Choosing N-representability conditions beyond P, Q and G: the valence electrons of FeH₃⁺ with its Fe–H2, Fe–H3 and Fe–H4 bonds stretched to 3.30 Å

FeH₃⁺, trigonal planar at the metal, with its Fe–H2, Fe–H3 and Fe–H4 bonds stretched from 1.60 to 3.30 Å. It lies in the xz plane. We keep 10 electrons in 9 localized ROHF/def2-SVP orbitals of the quintet, and freeze the other 18. Filled in the mean field: 1 = dxy(Fe), 2 = dxz(Fe), 3 = σ(H3–Fe–H4). Half filled: 4 = s(H2), 5 = d(Fe), 6 = dyz(Fe), 7 = d′(Fe). Empty: 8 = s(Fe), 9 = s(H3) − s(H4).

H = Σ h_pq E_pq + ½ Σ (pq|rs)(E_pq E_rs − δ_qr E_ps), where E_pq = a_p†a_q + b_p†b_q, and a and b annihilate up and down electrons. Our bounds are for this finite model, defined by these rounded integrals, with h_pq = h_qp, (pq|rs) = (qp|rs) = (rs|pq) and all others zero. Repulsion integrals under 3 were replaced by their mean field. All energies are in millihartree.
h11 = −5861, h22 = −5802, h33 = −2087, h44 = −1982, h55 = −5940, h66 = −5941, h77 = −5917, h88 = −2973, h99 = −2013, h29 = −427, h34 = −2, h35 = −17, h37 = −50, h38 = −340, h45 = 36, h47 = −31, h48 = −94, h57 = 2, h58 = −25, h78 = −85
(11|11) = 852, (11|22) = 777, (11|33) = 179, (11|44) = 160, (11|55) = 800, (11|66) = 801, (11|77) = 817, (11|88) = 334, (11|99) = 169, (22|22) = 829, (22|33) = 182, (22|44) = 162, (22|55) = 790, (22|66) = 790, (22|77) = 804, (22|88) = 332, (22|99) = 172, (33|33) = 289, (33|44) = 98, (33|55) = 178, (33|66) = 178, (33|77) = 180, (33|88) = 193, (33|99) = 326, (44|44) = 619, (44|55) = 163, (44|66) = 163, (44|77) = 161, (44|88) = 157, (44|99) = 94, (55|55) = 882, (55|66) = 845, (55|77) = 800, (55|88) = 335, (55|99) = 167, (66|66) = 883, (66|77) = 801, (66|88) = 335, (66|99) = 167, (77|77) = 872, (77|88) = 334, (77|99) = 170, (88|88) = 253, (88|99) = 193, (99|99) = 382
(12|12) = 32, (15|15) = 33, (16|16) = 33, (17|17) = 23, (18|18) = 7, (23|23) = 4, (25|25) = 32, (26|26) = 32, (27|27) = 23, (28|28) = 8, (29|29) = 11, (38|38) = 33, (39|39) = 220, (48|48) = 6, (56|56) = 19, (57|57) = 39, (58|58) = 7, (67|67) = 39, (68|68) = 7, (78|78) = 7, (89|89) = 41
(11|29) = 70, (11|37) = 8, (11|38) = 54, (11|45) = −7, (11|47) = 6, (11|48) = 12, (11|57) = 17, (11|58) = 3, (11|78) = 14, (22|29) = 76, (22|35) = 4, (22|37) = 7, (22|38) = 52, (22|45) = −7, (22|47) = 6, (22|48) = 12, (22|57) = −18, (22|58) = 6, (22|78) = 14, (33|29) = −14, (33|34) = −5, (33|38) = −48, (33|48) = 5, (33|78) = 3, (44|29) = 8, (44|34) = 7, (44|38) = 15, (44|48) = −45, (44|58) = 3, (55|29) = 72, (55|35) = 3, (55|37) = 6, (55|38) = 54, (55|45) = −8, (55|47) = 6, (55|48) = 12, (55|58) = 5, (55|78) = 10, (66|29) = 72, (66|35) = 3, (66|37) = 6, (66|38) = 54, (66|45) = −7, (66|47) = 6, (66|48) = 12, (66|58) = 5, (66|78) = 10, (77|29) = 73, (77|35) = 3, (77|37) = 9, (77|38) = 54, (77|45) = −7, (77|47) = 7, (77|48) = 12, (77|58) = 4, (77|78) = 16, (88|29) = 16, (88|38) = 19, (88|48) = 7, (99|29) = −20, (99|34) = −6, (99|38) = −69, (99|48) = 6, (99|78) = 3
(12|19) = 4, (12|67) = −17, (15|17) = −8, (15|26) = −15, (16|25) = 15, (16|27) = 9, (16|28) = 3, (17|26) = 8, (23|39) = −24, (23|89) = 10, (25|27) = 8, (25|28) = 3, (25|59) = 4, (26|69) = 4, (27|79) = 3, (28|39) = 6, (29|38) = 12, (39|49) = −7, (39|79) = −3, (39|89) = −93, (49|89) = 3

How cheaply can we bound the energy E of the lowest quintet to within 7? The variational 2-RDM (two-electron reduced density matrix) lower bound, or bootstrap, is a semidefinite program. Its unknowns are the one- and two-body moments (expectation values), and it minimizes ⟨H⟩ under conditions that the true state meets. The moments that it finds, the minimizer, need not be those of any state. They can be taken real, and averaged over spin rotations and the changes of orbitals' signs that leave H unchanged. For an open shell, averaging over rotations makes the program smaller but the bound weaker. We start with the sum rules ⟨N⟩ = 10, ⟨E_pq N⟩ = 10⟨E_pq⟩ and ⟨S²⟩ = 6, and with ⟨O†O⟩ ≥ 0 for every O that removes two electrons (the P condition), adds two (Q) or moves one (G). At each step we try further conditions, going on to larger ones, up to a limit, if none gains much. We shortlist them by their results, and from that list keep the cheapest that meets the target, or else the cheapest that gains at least half as much as the best.

For orbital 1, say, α1 = a1†a1, β1 = b1†b1, α1′ = 1 − α1, n1 = E11, m1 = 2 − n1, q1 = n1 − 1, S1 is its spin, and s1 and d1 project on single and double occupation. A configuration lists the number of electrons in each orbital. The upper bound comes from a trial state, here the lowest quintet eigenvector, at −26881.99. Its main configurations, with their weights rounded down, are 221111101 77.5%, 111122101 14.2%, 220111111 5.3%, 110122111 0.98%, 111112201 0.82%, 211111102 0.31%. Numbers are computed in floating point unless they are called proved. Proved bounds are rounded outwards. Unproved energies and gains can be off by 1 in their last digit, as we round them so that they add up. Working uses the printed numbers, an expectation value given without working uses the unrounded moments, and a 0 may be a small number rounded.

Step 1. P, Q and G give −26949.05, which leaves a gap of 67.06. We show a few of the moments, rounded, in units of 10⁻³. We mostly pick ones that differ a lot from the trial state's, or that a test below depends on.
moment | meaning | trial state | minimizer
q5 | excess electrons in d(Fe) | 154 | 333
q5q6 | excess electrons in d(Fe) times excess electrons in dyz(Fe) | 154 | −110
S2·S9 | spin correlation of dxz(Fe) and orbital 9 | 39 | −294
S4·S6 | spin correlation of s(H2) and dyz(Fe) | −226 | 151
S4·S9 | spin correlation of s(H2) and orbital 9 | −430 | −35
E83 | an electron from σ(H3–Fe–H4) to s(Fe) | −245 | −19
E93² | a pair from σ(H3–Fe–H4) to orbital 9 | −1 | −161
Against the trial state, the minimizer changes the terms of H that move no electrons by +69.3. Among the others, it saves most on moving a pair from σ(H3–Fe–H4) to orbital 9 (−35.3), then an electron from σ(H3–Fe–H4) to s(Fe) (−33.8), then an electron from dxz(Fe) to orbital 9 (−31.0).

Erdahl's T2 condition is ⟨O†O + OO†⟩ ≥ 0 for any sum O of products of a creator followed by two annihilators. The three-body terms cancel. The negative eigenvalues of the whole T2 matrix, over spin orbitals, add up to −28883 in those units, with most weight on products of the orbitals 9†28 (1%), 8†89 (1%), 2†39 (1%) and 8†48 (1%).

To find the numbered tests, we scan thousands of simple inequalities at the minimizer, and pick a few that it breaks, favouring short ones with a large estimated gain.

(1) X = q5 + q6, the electrons in d(Fe) and dyz(Fe) less 2, takes integer values, so X² ≥ X.
⟨X⟩ = ⟨q5 + q6⟩ = 333 + 289 = 622
⟨X²⟩ = ⟨2 − s5 − s6 + 2 q5q6⟩ = 2000 − 663 − 709 + 2(−110) = 408
⟨½X(X − 1)⟩ = ½(408) − ½(622) = −107, which is impossible. The trial state gives 154.

Braces limit O to some orbitals. Doublet or quartet limits O to that spin. We can ask that a few orbitals have a positive reduced density matrix, with only the electron numbers and spins that the other orbitals can complete. Its higher moments are new unknowns, shared with any other condition on those orbitals.
A condition's cost is its number of Lagrange multipliers: one for an equation or inequality, and r(r + 1)/2 for each spin block with r rows, which makes 10044 for P, Q and G. Its least eigenvalue is that of its matrix at the current minimizer, in the moments' units, with a row for each distinct product of operators. Its gain is the rise in the bound when we add it and solve again. A density matrix has a row for each allowed state. Higher moments are chosen to make the least eigenvalue as large as possible, even where kept conditions share them.
To search for good orbitals for a type of condition, we estimate the gains of many choices, solve with up to three of the most promising, and list the best. Other candidates may just take the orbitals of a numbered test. In all we solve with 7 conditions, and list 5.
condition | cost | least eigenvalue | gain
density matrix of {5,6} | 15 | −13 | 3.75
(1) for every choice of orbitals | 36 | – | 4.46
density matrices of {2,3,9}, {3,4,8} and {3,8,9} | 312 | −5.4 | 9.41
density matrix of {1,5,6,7} | 878 | −1.1 | 6.76
quartet T2 on {2,4,5,8,9} | 1275 | −61 | 0.40
We keep the density matrices of {2,3,9}, {3,4,8} and {3,8,9}, and the gap falls to 57.65.

Step 2.
moment | meaning | trial state | minimizer
q5q6 | excess electrons in d(Fe) times excess electrons in dyz(Fe) | 154 | −104
S2·S9 | spin correlation of dxz(Fe) and orbital 9 | 39 | −368
S3·S4 | spin correlation of σ(H3–Fe–H4) and s(H2) | −403 | 23
E92 | an electron from dxz(Fe) to orbital 9 | 55 | −41
E32E49 | electrons from dxz(Fe) to σ(H3–Fe–H4) and from orbital 9 to s(H2) | 0 | 444

The negative eigenvalues of T2 add up to −29428, led by 2†29 (1%), 9†28 (1%), 4†49 (1%) and 9†29 (1%).

(2) X = q5 + q6 − q4 takes integer values, so X² ≥ X.
⟨X⟩ = ⟨q5 + q6 − q4⟩ = 336 + 290 − 13 = 613
⟨X²⟩ = ⟨3 − s4 − s5 − s6 − 2 q4q5 − 2 q4q6 + 2 q5q6⟩ = 3000 − 974 − 658 − 709 − 2(13) − 2(1) + 2(−104) = 423
⟨½X(X − 1)⟩ = ½(423) − ½(613) = −95, which is impossible. The trial state gives 156.

(3) This tests the amplitude for moving two electrons from dxz(Fe) and orbital 9 to σ(H3–Fe–H4) and s(H2) with the T2 operators u = b2†a4b4, v = b3†b4a9 and w = b9†b3a4, writing (u,v) for ⟨u†v + vu†⟩.
(u,u) = ⟨β2′α4β4 + β2α4′β4′⟩ = ⟨½ − ½ q4 − ½ s4 + ½ m2q4⟩ = 500 − ½(13) − ½(974) + ½(14) = 13.5
(v,v) = ⟨β3′β4α9 + β3β4′α9′⟩ = ⟨¼ − ¼ q3q4 − ¼ q3q9 + ¼ q4q9 − ⅓ S3·S4 + ⅓ S3·S9 − ⅓ S4·S9⟩ = 250 − ¼(−5) − ¼(−141) + ¼(−16) − ⅓(23) + ⅓(159) − ⅓(−62) = 348.5
(w,w) = ⟨β3α4β9′ + β3′α4′β9⟩ = ⟨¼ + ¼ q3q4 − ¼ q3q9 − ¼ q4q9 − ⅓ S3·S4 − ⅓ S3·S9 + ⅓ S4·S9⟩ = 250 + ¼(−5) − ¼(−141) − ¼(−16) − ⅓(23) − ⅓(159) + ⅓(−62) ≈ 207
(u,v) = ⟨a4†b3†b2a9⟩ = ⟨⅓ E32E49 + ⅙ E42E39⟩ = ⅓(444) + ⅙(5) ≈ 149
(u,w) = ⟨−b4†b9†b3b2⟩ = ⟨−⅙ E42E93 + ⅙ E92E43⟩ = −⅙(−69) + ⅙(349) ≈ 70
(v,w) = 0
For O = 4u − v − w, (O,O) = 16(13.5) + 348.5 + 207 − 8(149) − 8(70) + 2(0) = −980.5, which is impossible. The trial state gives 794.

Three sets in braces give the orbitals for each of O's three factors. A triangle inequality says that the probabilities of an occupation pattern on three spin orbitals and of its opposite have a nonnegative sum.
We solve with 10 conditions, and list 8.
condition | cost | least eigenvalue | gain
(3) with any coefficients | 6 | −59 | 0.28
density matrix of {4,5,6} | 104 | −3.5 | 3.09
density matrix of {1,5,6,7} | 878 | −1.1 | 5.52
density matrix of {2,3,4,9} | 878 | −3.3 | 1.22
quartet T2 on {2,3,4,8,9} | 1275 | −30 | 0.13
all triangle inequalities | 1632 | −1.3 | 0.01
density matrices of {1,5,6,7} and {2,3,8,9} | 1756 | −1.6 | 19.28
quartet T2 on {2,3,4,5,7,8,9}†{2,5,8,9}{4,5,8,9} | 2485 | −50 | 0.29
We keep the density matrices of {1,5,6,7} and {2,3,8,9}, and the gap falls to 38.37.

Step 3.
moment | meaning | trial state | minimizer
q3 | excess electrons in σ(H3–Fe–H4) | −65 | 14
q3q9 | excess electrons in σ(H3–Fe–H4) times excess electrons in orbital 9 | −1 | −105
S3·S4 | spin correlation of σ(H3–Fe–H4) and s(H2) | −403 | −76
S4·S9 | spin correlation of s(H2) and orbital 9 | −430 | −59
E93² | a pair from σ(H3–Fe–H4) to orbital 9 | −1 | −111

T1 is like T2, but for products of three annihilators. The negative eigenvalues of T1 add up to −4647, led by 344 (3%), 449 (3%), 139 (3%) and 349 (2%). Those of T2 add up to −26438, led by 4†49 (1%), 3†79 (1%), 4†34 (1%) and 4†24 (1%).

(4) X = q3 + q4 + n8 + q9, the electrons in σ(H3–Fe–H4), s(H2), s(Fe) and orbital 9 less 3, takes integer values, so X² ≥ X.
⟨X⟩ = ⟨q3 + q4 + n8 + q9⟩ = 14 + 28 + 333 + (−34) = 341
⟨X²⟩ = ⟨3 + n8 − s3 − s4 + 2 d8 − s9 + 2 q3q4 + 2 q3n8 + 2 q3q9 + 2 q4n8 + 2 q4q9 + 2 n8q9⟩ = 3000 + 333 − 776 − 940 + 2(29) − 853 + 2(−14) + 2(−79) + 2(−105) + 2(−24) + 2(−25) + 2(−31) = 266
⟨½X(X − 1)⟩ = ½(266) − ½(341) = −37.5, which is impossible. The trial state gives 0.9.

We solve with 15 conditions, and list 9.
condition | cost | least eigenvalue | gain
(4) alone | 1 | – | 1.96
density matrix of {1,4,8} | 104 | −3.8 | 0.30
quartet T2 on {1,2,3,4} | 300 | 205 | 0.00
density matrices of {1,2,9}, {1,4,8}, {3,7,9} and {4,5,7} | 416 | −7.1 | 0.86
all triangle inequalities | 1632 | −5.4 | 0.00
T1 on {2,9}{3,4,5,8,9}{2,3,4,7,8,9} | 2603 | −138 | 6.00
quartet T2 on {2,3,4,5,7,8,9}†{2,4,5,7,9}{3,4,5,7,9} | 5565 | −57 | 0.12
T1 on {3,4,8}{2,4,6,9}{1,2,3,4,7,8,9} | 6217 | −96 | 5.81
T1 on {2,3,4,5,7,8,9} | 6958 | −146 | 8.46
We keep T1 on {2,9}{3,4,5,8,9}{2,3,4,7,8,9}, and the gap falls to 32.37.

Step 4.
moment | meaning | trial state | minimizer
q3q9 | excess electrons in σ(H3–Fe–H4) times excess electrons in orbital 9 | −1 | −63
q4n8 | excess electrons in s(H2) times electrons in s(Fe) | 0 | −31
S4·S6 | spin correlation of s(H2) and dyz(Fe) | −226 | 142
S6·S9 | spin correlation of dyz(Fe) and orbital 9 | 199 | −252
E83 | an electron from σ(H3–Fe–H4) to s(Fe) | −245 | −67
Against the trial state, the minimizer changes the terms of H that move no electrons by +58.7. Among the others, it saves most on moving an electron from σ(H3–Fe–H4) to s(Fe) (−26.4), then a pair from σ(H3–Fe–H4) to orbital 9 (−14.0), then an electron from dxz(Fe) to orbital 9 (−11.7).

The negative eigenvalues of T1 add up to −1707, led by 139 (9%), 369 (8%), 199 (4%) and 468 (3%). Those of T2 add up to −14118, led by 6†39 (1%), 3†69 (1%), 3†19 (1%) and 1†39 (1%).

(5) X = q3 + 2 q4 + n8 + q9 takes integer values, so X² ≥ X.
⟨X⟩ = ⟨q3 + 2 q4 + n8 + q9⟩ = 43 + 2(5) + 301 + (−29) = 325
⟨X²⟩ = ⟨6 + n8 − s3 − 4 s4 + 2 d8 − s9 + 4 q3q4 + 2 q3n8 + 2 q3q9 + 4 q4n8 + 4 q4q9 + 2 n8q9⟩ = 6000 + 301 − 785 − 4(953) + 2(38) − 908 + 4(−14) + 2(−84) + 2(−63) + 4(−31) + 4(−19) + 2(−32) = 258
⟨½X(X − 1)⟩ = ½(258) − ½(325) = −33.5, which is impossible. The trial state gives 3.5.

T2′ extends T2 by letting each of its two squares add its own single annihilators, on any of the same orbitals, to O.
We solve with 12 conditions, and list 10.
condition | cost | least eigenvalue | gain
density matrices of {1,2,9}, {3,4,9}, {4,5,7} and {4,5,8} | 416 | −8.7 | 0.99
density matrix of {3,4,5,8} | 878 | −1.1 | 1.74
density matrix of {3,4,8,9} | 878 | −0.48 | 3.83
T1 on {3,4,8}{3,4,6,9}{1,4,5,6,7,8,9} | 5554 | −86 | 1.93
T1 on {3,4,8}{2,3,4,6,7,9}{1,3,4,5,6,7,8,9} | 13672 | −108 | 2.92
quartet T2 on {1,3,4,6,7,8}†{1,3,4,6,7,8,9}{2,3,4,6,7,8,9} | 14196 | −58 | 0.29
T1 on {1,2,3,4,5,6,8,9} | 15792 | −104 | 2.57
T2′ on {1,2,5,6,7,8} | 30201 | −83 | 12.23
all of T1 | 32490 | −112 | 3.90
quartet T2 | 52650 | −77 | 0.47
We keep T2′ on {1,2,5,6,7,8}, and the gap falls to 20.14.

Step 5.
moment | meaning | trial state | minimizer
S3·S4 | spin correlation of σ(H3–Fe–H4) and s(H2) | −403 | −69
S4·S6 | spin correlation of s(H2) and dyz(Fe) | −226 | 137
S6·S9 | spin correlation of dyz(Fe) and orbital 9 | 199 | −250
E83 | an electron from σ(H3–Fe–H4) to s(Fe) | −245 | −32
E93² | a pair from σ(H3–Fe–H4) to orbital 9 | −1 | −80

The negative eigenvalues of T1 add up to −2040, led by 369 (10%), 139 (5%), 368 (4%) and 456 (3%). Those of T2 add up to −13309, led by 6†39 (2%), 3†69 (2%), 9†36 (1%) and 8†89 (1%).

condition | cost | least eigenvalue | gain
quartet T2 on {1,3,4,5,7,8,9}†{1,3,4,5,6,7,8,9}{2,3,4,5,6,7,8,9} | 31878 | −50 | 0.31
all of T1 | 32490 | −133 | 3.85
T2 on {3,4,5,7,8}†{1,3,4,6,8}{3,4,5,7,8,9} | 39900 | −119 | 1.53
We keep all of T1, and the gap falls to 16.29.

In one more step we solve with 3 conditions, but the one that we would keep narrows the gap by only 2%. We stop without it.

These five additions cost 67362, and fall short of the target. Leaving out each addition in turn would lose 3.84, 3.58, 0.00, 12.18 and 3.85. For comparison, P, Q and G would leave 40.60 with all of T1 at a cost of 32490, or 34.11 with all of T2′ at a cost of 332028.

For the member of the multiplet with Sz = S, which S₊ annihilates, instead of the average over rotations, P, Q and G alone would cost 29151 and leave an energy gap of 56.45.

For the conditions that we kept, the Lagrange multipliers write H as a constant plus terms with nonnegative expectation values (a sum-of-squares certificate, too long to print). Rounding them and the trial state, checking in exact arithmetic and rounding the result outwards proves −26898.28 ≤ E ≤ −26881.98.
Evaluating the certificate in the trial state shows where the remaining gap is, rounded so as to add up: 0.58 in P, 0.66 in Q, 2.51 in G, 0.35 in the density matrices of {2,3,9}, {3,4,8} and {3,8,9}, 2.78 in the density matrices of {1,5,6,7} and {2,3,8,9}, 5.62 in T2′ on {1,2,5,6,7,8} and 3.79 in all of T1. The other condition has under 0.01.